Flux 0 or π in the Hubbard model on a chain with four-rings and five sites per cell

Spin-½ electrons move on an infinite one-dimensional lattice with sites A, B, C, D and E in each cell. Each cell's bonds, with the far end's cell offset in brackets, are of three types:
  α: A–E
  β: B–C, C–D, B–C(1), C–D(1)
  γ: B–E, E–D(1)
Coordination numbers are 1 for A, 3 for B, D and E, and 4 for C.

  H = −Σ_bonds t T_ij + Σ_sites U d_i,

with T_ij = Σ_σ (c†_iσ c_jσ + h.c.), n_i = n_i↑ + n_i↓ and d_i = n_i↑ n_i↓. Here t = 1 and U = 5. In a second model t has the opposite sign on B–E, in every cell. Which has the lower ground-state energy per site e, at n = 1/5, 2/5, 4/5, 1 and 6/5 electrons per site?

Bounds are rounded outwards (lower ones down, upper ones up). Gaps come from the printed numbers.

Only the product of signs around a ring matters. The mean diagonal element of the k-th power of the matrix −t_ij sums closed walks of k steps. For k = 2 to 6 it is 2.8, 0, 19.6, 0 and 161.2 in the first model, and 2.8, 0, 13.2, 0 and 74.8 in the second, so rings of four sites tell them apart.

Lower bounds come from Anderson's argument. In a symmetry-averaged state equivalent terms have equal means, so one cell of H − μ Σ n_i has the same mean as any cluster operator h with the same total coefficient for each type of term. That mean is at least the lowest level of h over all particle numbers. The equivalent sites are B ~ D. In the second model the symmetries may change signs of c, so within a type a hopping on a reversed bond counts with a minus sign. The coefficients are optimized on the sites A0 B0 C0 E0, and then on A0 B0 C0 E0 B1 C1 D1 D2, there with T_ij and S_i·S_j allowed on further pairs (S_i the spin at i), in 14 s a point. Sites are named by position, so B1 is site B of cell 1. Upper bounds are from matrix-product states of bond dimension up to 56. The gap between the two is given relative to the energy that the upper bound gains over uncorrelated sites, filled at random so as to minimize just the on-site terms.

For the first model at n = 4/5, with sites numbered from 1 as listed, the coefficients on four sites, at μ = 0.72, round to
  h = −T_14 − 4 T_23 − 2 T_24 + 5 d_1 + 10 d_2 + 5 d_3 + 5 d_4 − 0.72 n_1 − 1.44 n_2 − 0.72 n_3 − 0.72 n_4.
With 0, 1, 2, … electrons the lowest levels are about 0.00, −5.59, −8.88, −10.015, −10.010, −6.30, −1.42, 6.41, 17.80. The proved minimum gives e ≥ [−10.0153 + 0.72 × 4]/5 ≥ −1.428. A separate certificate, not shown, has less rounded coefficients, and its own minimum over all particle numbers gives −1.427.

The table's other lower bounds, including all those on 8 sites, come from separate certificates that are not shown. Unless stated otherwise, what follows uses the better lower bound in each row.
n | model | lower bound, 4 sites | lower bound, 8 sites | upper bound | uncorrelated sites | gap
1/5 | first | −0.640 | −0.600 | −0.555 | 0 | 8.1%
1/5 | second | −0.640 | −0.512 | −0.458 | 0 | 12%
2/5 | first | −1.120 | −0.887 | −0.866 | 0 | 2.4%
2/5 | second | −1.120 | −0.837 | −0.783 | 0 | 6.9%
4/5 | first | −1.427 | −0.833 | −0.768 | 0 | 8.5%
4/5 | second | −1.427 | −0.934 | −0.864 | 0 | 8.1%
1 | first | −1.268 | −0.601 | −0.556 | 0 | 8.1%
1 | second | −1.268 | −0.683 | −0.622 | 0 | 9.8%
6/5 | first | −0.427 | 0.167 | 0.231 | 1.000 | 8.3%
6/5 | second | −0.427 | 0.066 | 0.136 | 1.000 | 8.1%

The second energy minus the first lies, at
  n = 1/5: between −0.512 + 0.555 = 0.043 and −0.458 + 0.600 = 0.142, so the first model is lower.
  n = 2/5: between −0.837 + 0.866 = 0.029 and −0.783 + 0.887 = 0.104, so the first model is lower.
  n = 4/5: between −0.934 + 0.768 = −0.166 and −0.864 + 0.833 = −0.031, so the second model is lower.
  n = 1: between −0.683 + 0.556 = −0.127 and −0.622 + 0.601 = −0.021, so the second model is lower.
  n = 6/5: between 0.066 − 0.231 = −0.165 and 0.136 − 0.167 = −0.031, so the second model is lower.
The 4-site bound has no ring in it, so it cannot tell the models apart. By continuity the two energies cross between n = 2/5 and 4/5.